Lehmann's bounds on two ¹A′ levels of LiHeH⁴⁺ (isosceles triangle with apex angle 120°, R = 1.25 bohr)

Two electrons move in the continuum around fixed nuclei: He and H are each a distance R from Li, at an angle of 120°, where R = 1.25. In atomic units Ĥ = h₁ + h₂ + 1/r₁₂, with h = −∇²/2 − 2/r_He − 3/r_Li − 1/r_H. Energies omit the nuclear repulsion, 3/1.25 + 6/1.25 + 2/2.165 ≈ 8.124. The point group is Cs, with He at (0.95, 0, 0), Li at (−0.27, −0.24, 0) and H at (−1.09, 0.71, 0). In the sector ¹A′ (totally symmetric), the levels are E₀ ≤ E₁ ≤ …, with each multiplet counted once. Enclose the lowest few together.

Energy bounds are rounded outwards (lower ones and ρ down, upper ones up), and certified gaps are rounded up. The height above E₀ and its percentage come from the printed bounds.

The states of h below −1.35 are counted by the eigenvalues above 1 of its Birman–Schwinger kernel. Expanding that in 1518 Sturmians, with a bound on the rest, shows that eigenvalue number 15 is at most 0.966, so there are only 14: 10×a′ + 4×a″. Gaussian orbitals |i⟩ approximate those, and 8×a′ + 3×a″ more allow for correlation. Bounds on their residuals prove h ≥ Σ eᵢ|i⟩⟨i| − 1.35(1 − P), where P projects on all 25. These are the main ones used below, with their radius about the centre of charge, their mean inverse distance from each kind of centre (which shows where they sit) and their e:

orbital | √⟨r²⟩ | ⟨1/r_He⟩ | ⟨1/r_Li⟩ | ⟨1/r_H⟩ | e
1a′ | 0.660 | 0.88 | 2.92 | 0.79 | −6.958
2a′ | 1.13 | 2.10 | 1.03 | 0.53 | −4.549
3a′ | 1.37 | 0.61 | 0.99 | 1.28 | −3.356
4a′ | 1.7 | 0.62 | 0.92 | 0.68 | −2.735
5a′ | 1.8 | 0.80 | 0.73 | 0.61 | −2.201
6a′ | 1.9 | 0.69 | 0.65 | 0.65 | −2.076

Without repulsion a configuration has its bare energy, the sum of its e. A state with an electron outside P is only known to lie above −6.958 − 1.35 = −8.308, a ceiling on every bound from these orbitals. Bazley's projection restores part of the repulsion: by Cauchy–Schwarz, 1/r₁₂ is at least the operator that is (Q r₁₂ Q)⁻¹ on a set Q of configurations and 0 elsewhere, so that replacement lowers every level.

Alone in Q, a configuration is lifted by 1/⟨r₁₂⟩, which is less than its true ⟨1/r₁₂⟩, while the others stay at their bare energies. The lowest few are:

sector | configuration | bare | ⟨r₁₂⟩ | bare + 1/⟨r₁₂⟩ | ⟨1/r₁₂⟩
¹A′ | (1a′)² | −6.958 − 6.958 = −13.916 | 0.7537 | −12.59 | 1.82
¹A′ | 1a′ 2a′ | −6.958 − 4.549 = −11.507 | 1.228 | −10.69 | 1.09
¹A′ | 1a′ 3a′ | −6.958 − 3.356 = −10.314 | 1.333 | −9.56 | 0.998
¹A′ | 1a′ 4a′ | −6.958 − 2.735 = −9.693 | 1.523 | −9.04 | 0.902
¹A′ | 1a′ 5a′ | −6.958 − 2.201 = −9.159 | 1.755 | −8.59 | 0.725
¹A′ | (2a′)² | −4.549 − 4.549 = −9.098 | 1.080 | −8.17 | 1.31
¹A′ | 1a′ 6a′ | −6.958 − 2.076 = −9.034 | 1.921 | −8.51 | 0.664

That projection supplies a ρ ≤ Eₙ. Take the lowest n Ritz functions ψ of K correlated Gaussians, with upper bounds λ and residuals r = (Ĥ − λ)ψ. If their matrix of (Ĥ − x)(Ĥ − ρ) has k negative eigenvalues, then at least k levels lie between x and ρ, so Eₙ₋ₖ > x. That is Lehmann's bound. Even with half its kinetic energy, h is certified to stay above −12.2. So with T the electrons' kinetic energy and any s > 0, Ĥ + c ≥ (T + s)/2 for c = 24.4 + s/2. Dividing the product by Ĥ + c gives a weighted bound, in which (ρ + c)μ takes the place of ‖r‖² when x is near λ, for a certified μ ≥ 2⟨r|(T + s)⁻¹|r⟩. For comparison, "one by one" estimates the gap from applying that to single functions from the top down, each taking as its ρ the better of the result for the level above and Bazley's bound on it.

¹A′ has 18·19/2 (a′⊗a′) + 7·8/2 (a″⊗a″) = 199 configurations. With Q made from the lowest orbitals:

orbitals | size of Q | E₀ ≥ | E₁ ≥ | E₂ ≥
1 | 1 | −12.590 | −11.507 | −10.314
2 | 3 | −12.559 | −10.639 | −10.314
3 | 6 | −12.541 | −10.638 | −9.693
4 | 7 | −12.537 | −10.637 | −9.693
6 | 16 | −12.511 | −10.630 | −9.538
9 | 31 | −12.505 | −10.600 | −9.535
14 | 65 | −12.492 | −10.599 | −9.506
19 | 120 | −12.478 | −10.574 | −9.497
25 | 199 | −12.381 | −10.519 | −9.437

Take n = 2, ρ = −9.437, s = 5 and c = 26.9. In brackets is each Ritz value's gap to its weighted lower bound, with both rounded outwards:

K | λ₀ | λ₁ | seconds
8 | −12.182 (1.073) | −10.348 (2.710) | 0.5
16 | −12.240 (0.265) | −10.421 (1.124) | 1.0
32 | −12.254 (0.067) | −10.450 (0.264) | 1.9
64 | −12.2584 (0.0098) | −10.456 (0.039) | 4.6
128 | −12.2590 (0.0014) | −10.4575 (0.0057) | 13
256 | −12.25914 (0.00015) | −10.45767 (0.00062) | 50

At K = 256, the certified gaps compare with the estimates from the matrix's diagonal alone:

level | ‖r‖²/(ρ − λ) | unweighted gap | μ(ρ + c)/(ρ − λ) | weighted gap | one by one
E₀ | 0.647/2.82214 ≈ 0.23 | 0.24 | 2.35×10⁻⁵·17.463/2.82214 ≈ 0.00015 | 0.00015 | 0.00021
E₁ | 0.641/1.02067 ≈ 0.63 | 0.63 | 3.56×10⁻⁵·17.463/1.02067 ≈ 0.00061 | 0.00062 | 0.00061

level | leading configurations (uncertified) | best enclosure | height above E₀
E₀ | (1a′)² 95% | [−12.25929, −12.25914] | —
E₁ | 1a′ 2a′ 94% | [−10.45829, −10.45767] | [1.80085, 1.80162] (±0.021%)